Raising a lower bound with many small moment matrices: one C–H σ bond and two unpaired electrons of triplet methylnitrene

Triplet methylnitrene (CH₃N, SMILES C[N]). Its heavy atoms lie along y. Bond lengths in Å: C–H5 1.10. We keep 4 electrons in 4 localized ROHF/6-31G* orbitals of the triplet, and freeze the other 12. Filled in the mean field: 1 = σ(C–H5). Half filled: 2 = px(N), 3 = pz(N). Empty: 4 = σ*(C–H5).

Let a_p and b_p remove an up and a down electron from orbital p, and E_pq = a_p†a_q + b_p†b_q. Then H = Σ h_pq E_pq + ½ Σ (pq|rs) (E_pq E_rs − δ_qr E_ps) is defined by these rounded integrals, with h_pq = h_qp and (pq|rs) = (qp|rs) = (rs|pq). Any others are set to zero. That can drop small repulsion integrals, apart from their mean field, which we add to h. With that and the rounding, this H is only a model of the active space. Energies are in millihartree.
h11 = −1957, h22 = −1644, h33 = −1630, h44 = −1072, h12 = −53, h14 = −83, h24 = −1
(11|11) = 669, (11|22) = 315, (11|33) = 296, (11|44) = 620, (22|22) = 653, (22|33) = 589, (22|44) = 313, (33|33) = 653, (33|44) = 296, (44|44) = 623
(12|12) = 26, (13|13) = 2, (14|14) = 150, (23|23) = 32, (24|24) = 19
(11|12) = −63, (11|14) = 8, (11|24) = 33, (22|12) = 62, (22|14) = 28, (22|24) = −56, (33|12) = 55, (33|14) = 38, (33|24) = −50, (44|12) = −56, (44|24) = 35
(12|14) = 20, (12|24) = −18, (13|23) = 5, (14|24) = −30, (23|34) = −4

E₀ is the lowest energy of this finite-basis H for N↑ = 3 up and N↓ = 1 down electrons. Write u_p = a_p†a_p and d_p = b_p†b_p for the occupations. ⟨H⟩ is linear in the moments, the expectation values of normal-ordered products, which make up the reduced density matrices (RDMs). As H is real, we can take the state to be real, so that a product and its adjoint have the same moment. Minimizing ⟨H⟩ over all values of the moments that meet a chosen set of necessary conditions is a semidefinite program, and gives a lower bound (the variational 2-RDM method, or bootstrap).

The N-representability conditions that we impose are:
- Sum rules: ⟨(N↑ − 3)X⟩ = ⟨(N↓ − 1)X⟩ = 0, where X is 1, a_p†a_q or b_p†b_q.
- Box bounds: a product of occupations has a moment between 0 and 1, and any other moment is within ±0.5.
- ⟨A†A⟩ ≥ 0 for each single operator A that is a product of one or two creators or annihilators.
- The square O†O has ⟨O†O⟩ ≥ 0 for every real combination O of the operators in a chosen basis, so that their moment matrix ⟨A†B⟩ is positive semidefinite. It has a block for each way of changing N↑ and N↓: a†a (with b†b and 1), a†b, b†a, aa, ba, bb, a†a†, a†b†, b†b†, a, b, a† and b†. Complete blocks give the P (pair), Q (hole pair) and G (particle–hole) conditions.

This H is small enough to diagonalize, so we do that first. To make a trial state, we take the main kets of the exact lowest state, and optimize and round their amplitudes. This trial state, which we don't normalize, gives an upper bound. In its kets, pq creates the singlet pair a_p†b_q† + a_q†b_p†, pp creates a_p†b_p†, and a lone p creates a_p†.
ψ = 500|11 2 3⟩ − 44|44 2 3⟩ − 12|12 3 4⟩ − 11|44 1 3⟩ − 9|22 3 4⟩ + 6|14 2 3⟩
Its energy is U ≈ −4782.895, and its correlation energy, counted from its first ket, is 14.9. The orbitals hold 1.98, 1.00, 1.00 and 0.02 electrons. By the gap we mean U minus the lower bound, and by a gain or loss a rise or fall of the lower bound. We also solve with complete blocks beforehand, and use that bound and E₀ to judge our progress and decide when to stop.

We start with these operators in the basis:
Complete blocks: a†a†, a†b†, b†b†
The bound is then −4857.9.

Small matrices are cheaper than large ones, so instead of enlarging that basis we now choose small sets of operators of one type, and require each set's own moment matrix to be positive semidefinite. Sets may overlap. A step can start a new set, extend one, or merge two, and its cost is the number of new entries below the diagonal. At each step we look for moves that would rule out the current minimizer, and shortlist them by cheap estimates that use ψ. We try each candidate by solving again, and keep the one that gains most for its cost. Those that we show or work through are picked afterwards: the best of each sort of move, and a random sample of the others. Choices are made before rounding, and ties or very near ties are broken arbitrarily. Gains, losses and computed bounds follow from the rounded gaps, so a very small gain or loss shows as zero. Moments, matrix entries, weights and other diagnostics are each rounded from unrounded values, so they can disagree in the last digits, or show as zero when small. Numbers are computed in floating point unless they are called proved. Proved bounds are rounded outwards, and the windows between them come from the printed numbers, as do percentages. By the minimizer we mean the optimal moments, taken near their analytic centre if they aren't unique.

Steps 1 to 3, showing only what we keep:
step | gap | choice | cost | gain
1 | 75.0 | start {a2†b4, a4†b4} | 1 | 28.0
2 | 47.0 | start {b3b1, b3b2} | 1 | 7.8
3 | 39.2 | start {a1†b4, a4†b2} | 1 | 7.4

The dual solution is a certificate: it writes ⟨H⟩ as the bound plus nonnegative terms, such as weighted squares. A term's slack is its value in ψ, so the slacks add up to the gap and show where the bound, or ψ, falls short. In a tight certificate, an operator's square can therefore have a large weight only if the operator nearly annihilates ψ. A certificate's split into squares isn't unique, so squares that we quote in different places can come from different splits.

Step 4. The gap is 31.8. We try 18 candidates, and show 5.
Slack in each block or other part of the certificate, leaving out any that rounds to zero: box bounds 1.6, single operators 1.8, a†b 0.8, a†b† 21.7, b†b† 5.9.
Terms with most slack, taking at most one from each block: the square of a1†b4† − 0.99 a1†b1† + 0.55 a2†b1† − 0.42 a4†b4† + … with weight 89 has 16; the square of b1†b3† + 0.48 b2†b3† − 0.42 b3†b4† with weight 10 has 4.2.
The minimizer has ⟨b2†b4⟩ = 0.49 (0.00 in ψ; coefficient −2 in ⟨H⟩, counting every term with this moment), ⟨d2⟩ = 0.01, ⟨d4⟩ = 0, ⟨u4d2⟩ = 0.01, ⟨u4d4⟩ = 0 and ⟨u4b2†b4⟩ = 0.00. For O = a4†b2 − a4†b4,
⟨O†O⟩ = [⟨d2⟩ − ⟨u4d2⟩] + [⟨d4⟩ − ⟨u4d4⟩] − 2[⟨b2†b4⟩ − ⟨u4b2†b4⟩] = 0.00 + 0.00 − 0.98 = −0.98, against less than 0.01 in ψ.
candidate | a violated O | ⟨O†O⟩ | in ψ | cost | gain
start {a2†a4, b2†b4} | b2†b4 + 0.9 a2†a4 | −0.20 | 0.010 | 1 | 3.4
start {b4†b2, d4} | b4†b2 − d4 | −1.0 | 0.01 | 1 | 4.1
start {a1†b4, a4†b1} | a1†b4 − 0.1 a4†b1 | −0.013 | 0.0001 | 1 | 5.6
start {a4†b2, a4†b4} | a4†b2 − a4†b4 | −1.0 | <0.01 | 1 | 4.4
start {b4a2, b2a4} | b4a2 + b2a4 | −0.24 | 0.009 | 1 | 3.4
We start {a1†b4, a4†b1}.

Step 5. The gap is 26.18. We try 18 candidates, and show 6.
The minimizer has ⟨a2†b4†b2a4⟩ = −0.14 (0.00 in ψ; coefficient 38 in ⟨H⟩), ⟨d2⟩ = 0.00, ⟨d4⟩ = 0.01, ⟨u2d2⟩ = 0.00 and ⟨u4d4⟩ = 0.01. For O = a2†b2 − a4†b4,
⟨O†O⟩ = [⟨d2⟩ − ⟨u2d2⟩] + [⟨d4⟩ − ⟨u4d4⟩] + 2⟨a2†b4†b2a4⟩ = 0.00 + 0.00 − 0.28 = −0.28, against 0.001 in ψ.
candidate | a violated O | ⟨O†O⟩ | in ψ | cost | gain
add a4†b2 to {a2†b4, a4†b4} | a4†b2 − a4†b4 | −1.0 | <0.01 | 2 | 13.44
start {a2†a4, b2†b4} | b2†b4 + 0.9 a2†a4 | −0.22 | 0.010 | 1 | 4.62
start {d2, b2†b4} | d2 − b2†b4 | −0.95 | 0.005 | 1 | 5.64
start {a2†b2, a4†b4} | a2†b2 − a4†b4 | −0.28 | 0.001 | 1 | 5.04
start {a4†b2, a4†b4} | a4†b2 − a4†b4 | −1.0 | <0.01 | 1 | 6.46
start {b2a3, b4a3} | b2a3 − b4a3 | −0.95 | 0.005 | 1 | 5.65
We add a4†b2 to {a2†b4, a4†b4}.

Step 6. The gap is 12.74. We try 20 candidates, and show 5.
candidate | a violated O | ⟨O†O⟩ | in ψ | cost | gain
add a2†b2 to {a2†b4, a4†b2, a4†b4} | a2†b2 − a4†b4 | −0.30 | 0.001 | 3 | 4.13
start {a1†b3, a4†b3} | a1†b3 − a4†b3 | −0.18 | 0 | 1 | 2.52
start {a2†b2, a4†b4} | a2†b2 − a4†b4 | −0.30 | 0.001 | 1 | 3.75
start {b3a2, b3a4} | b3a2 − 0.9 b3a4 | −0.14 | 0 | 1 | 1.02
start {b3b1, b4b3} | b3b1 + b4b3 | −0.18 | 0 | 1 | 0.77
We start {a2†b2, a4†b4}.

Step 7. The gap is 8.99. We try 23 candidates, and show 7.
candidate | a violated O | ⟨O†O⟩ | in ψ | cost | gain
merge {a1†b4, a4†b2} and {a2†b4, a4†b2, a4†b4} | a1†b4 + a4†b4 + 0.1 a2†b4 | −0.19 | 0.009 | 2 | 3.30
add a1†b1 to {a1†b4, a4†b1} | a1†b1 − a1†b4 + 0.2 a4†b1 | −0.023 | 0.015 | 2 | 2.85
add a1†b4 to {a2†b2, a4†b4} | a1†b4 + a4†b4 | −0.19 | 0.010 | 2 | 2.44
start {a1†a4, d3} | a1†a4 + d3 | −0.091 | 0.0081 | 1 | 1.41
start {a1†b3, a4†b3} | a1†b3 − a4†b3 | −0.11 | 0 | 1 | 1.74
start {a1†b4, a4†b4} | a1†b4 + a4†b4 | −0.19 | 0.010 | 1 | 2.41
start {b4a1, b4a4} | b4a1 − b4a4 | −0.19 | 0.011 | 1 | 2.41
We start {a1†b4, a4†b4}.

Step 8. The gap is 6.58. We try 18 candidates, and show 5.
Slack by part: single operators 0.1, a†b 0.7, a†b† 4.8, b†b† 1.0.
Terms with most slack: the square of a1†b4† − 0.35 a1†b1† + 0.3 a2†b1† − 0.26 a4†b1† + … with weight 292 has 2.7; the square of b1†b2† + 0.68 b1†b4† − 0.09 b2†b4† with weight 87 has 1.0.
The minimizer has ⟨d3b1†b4⟩ = 0.10 (0.00 in ψ; coefficient 76 in ⟨H⟩), ⟨d3⟩ = 0.01, ⟨d4⟩ = 0.01 and ⟨d1d4⟩ = 0. For O = b1†b4 − d3,
⟨O†O⟩ = [⟨d4⟩ − ⟨d1d4⟩] + ⟨d3⟩ − 2⟨d3b1†b4⟩ = 0.010 + 0.010 − 0.200 = −0.180, against 0.008 in ψ.
candidate | a violated O | ⟨O†O⟩ | in ψ | cost | gain
add a1†b2 to {a2†b4, a4†b2, a4†b4} | a1†b2 + a4†b2 | −0.20 | <0.001 | 3 | 2.78
start {a1†a4, d2, d3} | a1†a4 − 0.7 d2 + 0.7 d3 | −0.27 | 0.009 | 3 | 1.25
start {a1†a4, d3} | a1†a4 + d3 | −0.18 | 0.008 | 1 | 1.19
start {b1†b4, d3} | b1†b4 − d3 | −0.18 | 0.008 | 1 | 0.81
start {a1†b2, a4†b4} | a1†b2 + a4†b4 | −0.089 | 0.0009 | 1 | 1.57
We start {a1†b2, a4†b4}.

Step 9. The gap is 5.01. We try 18 candidates, and show 5.
candidate | a violated O | ⟨O†O⟩ | in ψ | cost | gain
merge {a2†b4, a4†b2, a4†b4} and {a1†b2, a4†b4} | a1†b2 + a4†b2 | −0.17 | <0.001 | 2 | 1.21
add a1†b2 to {a1†b4, a4†b2} | a1†b2 + a4†b2 | −0.17 | <0.001 | 2 | 1.17
add a4†b2 to {a1†b2, a4†b4} | a1†b2 + a4†b2 | −0.17 | <0.001 | 2 | 1.17
start {b1†b4, d2} | b1†b4 + d2 | −0.17 | 0.009 | 1 | 0.69
start {a1†b3, a4†b3} | a1†b3 − a4†b3 | −0.18 | 0 | 1 | 1.23
We start {a1†b3, a4†b3}.

Step 10. The gap is 3.78. We try 19 candidates, and show 6.
Slack by part: single operators 0.03, a†b 0.64, a†b† 2.07, b†b† 1.04.
candidate | a violated O | ⟨O†O⟩ | in ψ | cost | gain
merge {a2†b2, a4†b4} and {a1†b4, a4†b4} | a2†b2 − 0.7 a1†b4 | −0.0071 | 0.0073 | 1 | 0.22
add a2†b2 to {a1†b4, a4†b1} | a2†b2 − 0.9 a1†b4 + 0.1 a4†b1 | −0.025 | <0.0001 | 2 | 0.61
add b4b3 to {b3b1, b3b2} | b3b1 + b4b3 | −0.16 | 0 | 2 | 2.07
start {b1†b4, d3} | b1†b4 − d3 | −0.14 | 0.008 | 1 | 0.50
start {a2†b4, a4†b1} | a2†b4 + 0.1 a4†b1 | −0.0042 | 0.0060 | 1 | 1.19
start {b3b2, b4b3} | b3b2 + b4b3 | −0.038 | 0 | 1 | 1.01
We start {a2†b4, a4†b1}.

Step 11. The gap is 2.586. We try 18 candidates, and show 6.
Slack by part: single operators 0.04, a†b 0.37, a†b† 1.15, b†b† 1.03.
candidate | a violated O | ⟨O†O⟩ | in ψ | cost | gain
merge {a1†b4, a4†b2} and {a1†b4, a4†b1} | a1†b4 + a4†b2 − 0.1 a4†b1 | −0.0091 | 0.00014 | 1 | 0.216
add b4b3 to {b3b1, b3b2} | b3b1 + b4b3 | −0.17 | 0 | 2 | 1.584
start {b1†b3, b4†b3} | b1†b3 + b4†b3 | −0.16 | 0 | 1 | 0.714
start {b1†b4, d2} | b1†b4 + d2 | −0.16 | 0.009 | 1 | 0.721
start {a2†b2, a4†b1} | a2†b2 + 0.06 a4†b1 | −0.0031 | 0.0013 | 1 | 0.308
start {b2b1, b4b2} | b2b1 − b4b2 | −0.17 | 0 | 1 | 0.783
We add b4b3 to {b3b1, b3b2}.

Step 12. The gap is 1.002. We try 26 candidates, and show 8.
Slack by part: single operators 0.02, a†b 0.34, a†b† 0.64.
candidate | a violated O | ⟨O†O⟩ | in ψ | cost | gain
merge {a1†b4, a4†b1} and {a1†b4, a4†b4} | a4†b4 + 0.9 a1†b4 − 0.1 a4†b1 | −0.010 | 0.0001 | 1 | 0.321
add a4†b2 to {a1†b2, a4†b4} | a1†b2 − a4†b2 | −0.0087 | 0.00032 | 2 | 0.331
add a4†b4 to {a2†b4, a4†b1} | a4†b4 − 0.7 a2†b4 − 0.05 a4†b1 | −0.0029 | 0.00051 | 2 | 0.356
start {a3†a4, b3†b2} | a3†a4 − 0.9 b3†b2 | −0.022 | 0.0007 | 1 | 0.072
start {a1†b1, a1†b4} | a1†b1 − 0.2 a1†b4 | −0.00046 | 0.000031 | 1 | 0.128
start {a1†b2, a4†b2} | a1†b2 − a4†b2 | −0.0087 | 0.00032 | 1 | 0.277
start {a2†b2, a4†b2} | a2†b2 + a4†b2 | −0.017 | 0.0006 | 1 | 0.031
start {a3†b3, a4†b4} | a3†b3 + a4†b4 | −0.025 | 0.0001 | 1 | 0.005
We merge {a1†b4, a4†b1} and {a1†b4, a4†b4}.

Step 13. The gap is 0.681. We try 22 candidates, and show 5.
Terms with most slack: the square of a2†b3† − 0.61 a3†b2† + 0.37 a1†b3† + … with weight 138 has 0.18; the square of a4†b4 − 0.87 a2†b4 − 0.12 a4†b2 with weight 112 has 0.11; the square of a4†b4 + 0.12 a1†b4 − 0.03 a4†b1 with weight 412 has 0.05.
The minimizer has ⟨a1†b4†b2a4⟩ = 0.0005 (−0.0002 in ψ; coefficient −60 in ⟨H⟩) and ⟨b1†b4⟩ = 0.025 (0.013 in ψ; coefficient −166 in ⟨H⟩). For A = a1†b2, B = a4†b4 and C = a4†b1,
⟨A†A⟩ = ⟨d2⟩ − ⟨u1d2⟩ = 0.0005
⟨A†B⟩ = −⟨a1†b4†b2a4⟩ = −0.0005, ⟨B†B⟩ = ⟨d4⟩ − ⟨u4d4⟩ = 0.0005
⟨A†C⟩ = −⟨a1†b1†b2a4⟩ = 0.022, ⟨B†C⟩ = ⟨b1†b4⟩ − ⟨u4b1†b4⟩ = 0.022, ⟨C†C⟩ = ⟨d1⟩ − ⟨u4d1⟩ = 0.99
So O = A + B − 0.04C has ⟨O†O⟩ = −0.0019, against 0.00010 in ψ.
candidate | a violated O | ⟨O†O⟩ | in ψ | cost | gain
merge {a1†b4, a4†b2} and {a2†b4, a4†b2, a4†b4} | a2†b4 − 0.9 a4†b4 + 0.5 a1†b4 | −0.0022 | 0.00012 | 2 | 0.237
add a4†b1 to {a2†b4, a4†b2, a4†b4} | a2†b4 − a4†b4 + 0.05 a4†b1 | −0.0021 | 0.00025 | 3 | 0.170
add a4†b1 to {a1†b2, a4†b4} | a1†b2 + a4†b4 − 0.04 a4†b1 | −0.0019 | 0.00010 | 2 | 0.055
add a4†b4 to {a2†b4, a4†b1} | a2†b4 − a4†b4 + 0.05 a4†b1 | −0.0021 | 0.00025 | 2 | 0.170
start {a1†b1, a1†b4} | a1†b1 − 0.2 a1†b4 | −0.00041 | 0.000031 | 1 | 0.114
We merge {a1†b4, a4†b2} and {a2†b4, a4†b2, a4†b4}.

Step 14. The gap is 0.444. We try 19 candidates, and show 5.
candidate | a violated O | ⟨O†O⟩ | in ψ | cost | gain
merge {a1†b2, a4†b4} and {a1†b4, a4†b1, a4†b4} | a1†b2 + a1†b4 − 0.1 a4†b1 | −0.0019 | 0.00004 | 2 | 0.111
add a4†b1 to {a1†b2, a4†b4} | a1†b2 + a4†b4 − 0.04 a4†b1 | −0.0013 | 0.00010 | 2 | 0.036
start {a1†b1, a1†b4} | a1†b1 − 0.2 a1†b4 | −0.00035 | 0.000031 | 1 | 0.084
start {a2†b3, a4†b3} | a2†b3 − a4†b3 | −0.022 | 0 | 1 | 0.050
start {b3a2, b3a4} | b3a2 + b3a4 | −0.022 | 0 | 1 | 0.049
We start {a1†b1, a1†b4}.

Steps 15 and 16, showing only what we keep:
step | gap | choice | cost | gain
15 | 0.360 | start {a3†b3, a4†b2} | 1 | 0.079
16 | 0.281 | start {a1†b4, a2†b1} | 1 | 0.060

We stop here, because the gap meets our target of 0.280. We did try 18 more candidates, which would have gained up to 0.113, but we leave them out. We end with 10 sets and 19 entries, for which the bound is −4783.116 and the gap is 0.221:
set | loss if removed
a2†b2, a4†b4 | 1.313
a1†b2, a4†b4 | 1.253
a1†b3, a4†b3 | 1.092
a2†b4, a4†b1 | 0.200
a1†b4, a4†b1, a4†b4 | 3.91
a1†b4, a2†b4, a4†b2, a4†b4 | 28.25
a1†b1, a1†b4 | 0.074
a3†b3, a4†b2 | 0.072
a1†b4, a2†b1 | 0.060
b3b1, b3b2, b4b3 | 17.60
Merging all the sets of each type would take 69 entries and leave a gap of 0.049.

Completing every block, which gives all of P, Q and G, would leave a gap of 0.023. Adding the T1 and T2 conditions as well, ⟨O†O + OO†⟩ ≥ 0 for every cubic O, would leave 0.023.

The sum-of-squares certificate for the conditions that we chose, rounded to rational numbers and verified in exact arithmetic, proves E₀ ≥ −4783.117. These are some of its main squares:
weight | operator | slack
999 | a1†b1† − 0.09 a2†b1† + 0.09 a4†b4† + 0.06 a2†b4† + … | 0.002
657 | a1†b4 + 0.13 a4†b4 − 0.09 a4†b1 | 0.0002
573 | a2†b1† + 0.21 a2†b2† + 0.14 a4†b1† + 0.07 a2†b4† + … | 0.008
463 | a1†b4† + 0.32 a4†b1† + 0.15 a1†b2† + 0.07 a2†b4† + … | 0.003
413 | a2†b4 + 0.28 a1†b4 − 0.2 a4†b4 − 0.05 a4†b2 | 0.0001
88 | a2†b2† + 0.35 a1†b2† − 0.35 a2†b4† + … | 0.008
To see why a1†b1† and a4†b4† go together, note that a1†b1†|44 2 3⟩ = a4†b4†|11 2 3⟩. These kets have amplitudes −44 and 500 in ψ, so they cancel in a1†b1† + 0.088 a4†b4†. Its square averages to 0.00032 in ψ, against 0.0080 for a1†b1† alone.
Note that a1†b4|44 2 3⟩ = −a4†b1|11 2 3⟩. These kets have amplitudes −44 and 500 in ψ, so they cancel in a1†b4 − 0.088 a4†b1. Its square averages to 0 in ψ, against 0.0077 for a1†b4 alone.
Since a2†b1† puts an electron into the nearly full σ(C–H5), it nearly annihilates ψ, and its square averages to only 0.0011 there.

With the trial state, we have proved −4783.117 ≤ E₀ ≤ −4782.894, a window of 0.223, or 1.5% of ψ's correlation energy. Our earlier diagonalization gave E₀ ≈ −4782.918, so the lower bound is off by 0.199 and the upper by 0.024.